Bounds on the magnetization curve of the spin-1 Heisenberg antiferromagnet on the frustrated bilayer triangular lattice, J = (1/4, 1, 1/4)

Spins 1 sit on the infinite frustrated bilayer triangular lattice. Its 2D cell has two sites (A1, A2), and A1(1,0) is A1 shifted by (1,0) cells. Each cell's 13 bonds form three symmetry classes:
class 1, J₁ = 1/4: A1–A1(1,0), A1–A1(0,1), A1–A1(1,−1), A2–A2(1,0), A2–A2(0,1), A2–A2(1,−1) (in a layer, making separate nets)
class 2, J₂ = 1: A1–A2 (rungs, making dimers)
class 3, J₃ = 1/4: A1–A2(1,0), A1–A2(−1,0), A1–A2(0,1), A1–A2(0,−1), A1–A2(1,−1), A1–A2(−1,1) (diagonals between the layers, making a connected net)
H = Σ J Sᵢ·Sⱼ − h Σ Sᶻᵢ counts each bond once, with ħ = 1. Bound the ground-state energy per site e at every h ≥ 0, and the field h* at which all spins become polarized.

Decimal bounds and ranges are rounded outwards (lower ends down, upper ends up). Gaps come from the rounded bounds.

Let c₁, c₂, c₃ be the mean of ⟨S·S⟩ over each class, and m that of ⟨Sᶻ⟩. Then e = (3/4)c₁ + (1/2)c₂ + (3/4)c₃ − hm. A piece with total spin T has Tᶻ ≤ T, so any rising line under its levels, plotted against T, is an operator inequality in Tᶻ. Averaged over the piece's symmetry copies, it holds for these means in any state. S₁, S₂, … are a piece's spins as listed, and a sum of spins shares its letter with its quantum number.

The bond A1–A1(1,0) has levels −2, −1, 1 at T = 0, 1, 2, so c₁ ≥ max[−2, 2m − 2, 4m − 3].
The bond A1–A2 likewise gives c₂ ≥ max[−2, 2m − 2, 4m − 3].
The bond A1–A2(1,0) likewise gives c₃ ≥ max[−2, 2m − 2, 4m − 3].
(a) On the 6-site simplex {A1, A2, A1(1,0), A1(0,1), A2(1,0), A2(0,1)}, T = S₁+…+S₆ gives (the sum of all pairs' products among S₁, S₂, S₃, S₄, S₅, S₆) = (1/2)T(T+1) − 6. Its lowest level for each T is −6, −5, −3, 0, 4, 9, 15 at T = 0, 1, 2, 3, 4, 5, 6, and Tᶻ averages to 6m. So
  6c₁ + 3c₂ + 6c₃ ≥ max[−6, 6m − 6, 12m − 7, 18m − 9, 24m − 12, 30m − 16, 36m − 21].

Minimizing e under these, with c₁ ≤ 1, c₂ ≤ 1, c₃ ≤ 1 and |m| ≤ 1, gives a broken line:
h | optimal c₁, c₂, c₃ | optimal m | e ≥
0 to 1 | 1, −2, −1 | 0 | −1
1 to 7/4 | 1, −5/3, −1 | 1/6 | −5/6 − (1/6)h
7/4 to 5/2 | 1, −4/3, −5/6 | 1/3 | −13/24 − (1/3)h
5/2 to 7/2 | 1, −1, −1/2 | 1/2 | −1/8 − (1/2)h
7/2 to 17/4 | 1, −1/3, −1/6 | 2/3 | 11/24 − (2/3)h
17/4 to 5 | 1, 1/3, 1/3 | 5/6 | 7/6 − (5/6)h
above 5 | 1, 1, 1 | 1 | 2 − h
As e is concave in h, and its slope is at least −1, only the corners need proof, each by a positive combination of the inequalities. For example:
  h = 0: e = (1/8)c₂ + (3/8)(2c₁ + c₂ + 2c₃) ≥ −1/4 − 3/4 = −1
  h = 5/2: e = (1/8)(c₂ − 2m) + (3/8)(2c₁ + c₂ + 2c₃ − 6m) ≥ −1/4 − 9/8 = −11/8
  h = 5: e = (1/8)(c₂ − 4m) + (3/8)(2c₁ + c₂ + 2c₃ − 12m) ≥ −3/8 − 21/8 = −3

Trial states give upper bounds. In the cone state the spins have azimuth 0° at A1, 180° at A2 in every cell, and one polar angle θ. So e ≤ −(1/2) sin²θ + 2 cos²θ − h cos θ, which is least at cos θ = (1/5)h, up to 1.
State 1 has each class-2 bond at its lowest level with T = Tᶻ = 0: c₁ = 0, c₂ = −2, c₃ = 0 and m = 0, so e ≤ −1.
State 2 has each class-2 bond at its lowest level with T = Tᶻ = 1: c₁ = 1/4, c₂ = −1, c₃ = 1/4 and m = 1/2, so e ≤ −1/8 − (1/2)h.
State 3 has all spins up: c₁ = 1, c₂ = 1, c₃ = 1 and m = 1, so e ≤ 2 − h.

The pieces are added one at a time below. Gaps are relative to 1.000, the size of the trial energy at h = 0. The last column is what the inequalities allow once e is at most the trial energy, before that is rounded.
h | e ≥ from bonds | with (a) | e ≤ | gap | m over its saturated value
0 | −4.000 | −1.000 | −1.000 (state 1) | 0% | ≤ 0.00
1 | −4.000 | −1.000 | −1.000 (state 1) | 0% | ≤ 0.17
2 | −4.000 | −1.209 | −1.125 (state 2) | 8.4% | 0.12 to 0.50
3 | −4.000 | −1.625 | −1.625 (state 2) | 0% | 1/2
4 | −4.000 | −2.209 | −2.125 (state 2) | 8.4% | 0.50 to 0.88

For 0 < h < 1 the lower bound meets state 1, which proves a magnetization plateau at m = 0. For 5/2 < h < 7/2 the lower bound meets state 2, which proves a magnetization plateau at m = 1/2, or 1/2 of saturation. Above h = 5 the lower bound equals the polarized state's energy, so h* ≤ 5. The cone is lower than that state up to h = 5. So h* = 5 exactly.